Thermal correlation of the spin-½ XXZ model on the two-leg ladder at T = 5

The infinite two-leg ladder has sites A and B in each cell (x). The bonds are A–A(1), A–B, B–B(1) and their translates, where a bare letter means cell 0. Each site has Pauli matrices X, Y, Z, and H is the sum of XᵢXⱼ + YᵢYⱼ + (1/2) ZᵢZⱼ over bonds. Bound ⟨X₁X₂⟩, where spin 1 is on A and spin 2 is on A(1), in any equilibrium state at temperature T = 5 that has all of H's symmetries.

Bounds are rounded outwards (lower ones down, upper ones up), unless marked "about". Gaps come from the printed numbers.

In equilibrium no local operator a can lower the free energy, which gives the energy–entropy balance ⟨a†[H,a]⟩/T ≥ ⟨a†a⟩ ln(⟨a†a⟩/⟨aa†⟩). The right side is convex, and so at least its tangent (1 + t)⟨a†a⟩ − c⟨aa†⟩ whenever c ≥ eᵗ.

Number the nearby sites 3 = A(−1), 4 = B, 5 = A(2), 6 = B(1). Then [H, X₁] = −2iZ₁Y₂ − 2iZ₁Y₃ + iY₁Z₂ + iY₁Z₃ − 2iZ₁Y₄ + iY₁Z₄ and [H, Z₁] = −2iY₁X₂ − 2iY₁X₃ + 2iX₁Y₂ + 2iX₁Y₃ − 2iY₁X₄ + 2iX₁Y₄, and so on. Symmetry, with complex conjugation, reduces the averages needed below to m₁ = ⟨X₁X₂⟩, m₂ = ⟨Z₁Z₂⟩, m₃ = ⟨X₁X₄⟩, m₄ = ⟨Z₁Z₄⟩, m₅ = ⟨X₂X₃⟩, m₆ = ⟨X₂X₄⟩, m₇ = ⟨Z₂Z₃⟩ and m₈ = ⟨Z₂Z₄⟩. Each inequality is scaled to whole numbers.

For a lower bound:
a = X₂ − X₁ − iY₁Z₂ + iZ₁Y₂ has ⟨a†a⟩ = 4 − 8m₁ − 4m₂, ⟨aa†⟩ = 4 + 4m₂ and ⟨a†[H,a]⟩ = 12 − 40m₁ − 16m₂ − 16m₃ − 4m₄ + 16m₅ + 16m₆ + 4m₇ + 4m₈, and with t = 3/2, c = 9/2 gives 13 + 15m₁ + 31m₂ − 4m₃ − m₄ + 4m₅ + 4m₆ + m₇ + m₈ ≥ 0.
a = Z₂ − iX₁Y₂ + iY₁X₂ − Z₁ has ⟨a†a⟩ = 4 − 8m₁ − 4m₂, ⟨aa†⟩ = 4 + 8m₁ − 4m₂ and ⟨a†[H,a]⟩ = 16 − 48m₁ − 20m₂ − 16m₃ − 4m₄ + 16m₅ + 16m₆ + 4m₇ + 4m₈, and with t = 2, c = 15/2 gives 53 + 186m₁ − 55m₂ − 8m₃ − 2m₄ + 8m₅ + 8m₆ + 2m₇ + 2m₈ ≥ 0.
The positive operator (1 + Z₂Z₄)(1 + Z₁Z₄) gives 1 + m₂ + m₄ + m₈ ≥ 0.
The positive operator (1 − X₂X₄)(1 − Y₂Y₄) gives 1 − 2m₆ − m₈ ≥ 0.
The positive operator (1 − X₂X₃)(1 − Y₂Y₃) gives 1 − 2m₅ − m₇ ≥ 0.
Added with weights 5, 3, 10, 20, 10, these make 264 + 633m₁ − 44m₃ − m₄ + 24m₅ + 4m₆ + m₇ + m₈ ≥ 0. As no m exceeds 1 in size, m₁ ≥ −113/211, about −0.536.

For an upper bound:
a = X₂ − X₁ + iY₁Z₂ − iZ₁Y₂ has ⟨a†a⟩ = 4 + 4m₂, ⟨aa†⟩ = 4 − 8m₁ − 4m₂ and ⟨a†[H,a]⟩ = −12 − 16m₁ − 16m₂ − 16m₃ − 4m₄ − 4m₇ − 4m₈, and with t = 1/2, c = 5/3 gives −13 − 124m₁ − 119m₂ − 24m₃ − 6m₄ − 6m₇ − 6m₈ ≥ 0.
a = Z₂ + iX₁Y₂ − iY₁X₂ − Z₁ has ⟨a†a⟩ = 4 + 8m₁ − 4m₂, ⟨aa†⟩ = 4 − 8m₁ − 4m₂ and ⟨a†[H,a]⟩ = −16 − 48m₁ + 12m₂ − 16m₃ − 4m₄ − 16m₅ − 16m₆ + 4m₇ + 4m₈, and with t = 1/2, c = 5/3 gives −19 − 262m₁ + 13m₂ − 24m₃ − 6m₄ − 24m₅ − 24m₆ + 6m₇ + 6m₈ ≥ 0.
The positive operator (1 − Z₂Z₄)(1 + Z₁Z₄) gives 1 − m₂ + m₄ − m₈ ≥ 0.
The positive operator (1 + X₂X₄)(1 + X₁X₄) gives 1 + m₁ + m₃ + m₆ ≥ 0.
The positive operator (1 + X₂X₃)(1 + Y₂Y₃) gives 1 + 2m₅ − m₇ ≥ 0.
Added with weights 1, 12, 66, 283, 66, these make 174 − 2985m₁ − 29m₂ − 29m₃ − 12m₄ − 156m₅ − 5m₆ ≥ 0. As no m exceeds 1 in size, m₁ ≤ 27/199, about 0.136.

Imposing this for every a on k connected sites, at 12 equally spaced t up to ±1.1, with stationarity and positive density matrices on k + 1 sites, is a semidefinite program. Gaps are relative to the size of a 14-site cluster's uncertified −0.21.
k | shapes of k sites | unknown averages | m₁ ≥ | m₁ ≤ | gap | time
1 | 1 | 4 | −1.000 | 0.504 | 716% | 0.2 s
2 | 2 | 8 | −0.477 | −0.040 | 208% | 0.1 s
3 | 2 | 57 | −0.362 | −0.096 | 127% | 0.9 s

At k = 3, the range is [−0.692, 0.688] without the balance inequalities, [−0.691, −0.075] with only the negative t, [−0.362, −0.083] with only the positive t, and [−0.405, −0.093] with four t up to ±0.9. Leaving out stationarity changes neither end by as much as 0.001. At other temperatures, with the t spaced to suit, it is [−0.059, −0.044] at T = 20, [−0.139, −0.075] at T = 10, [−0.647, −0.070] at T = 5/2 and [−0.689, −0.046] at T = 5/4.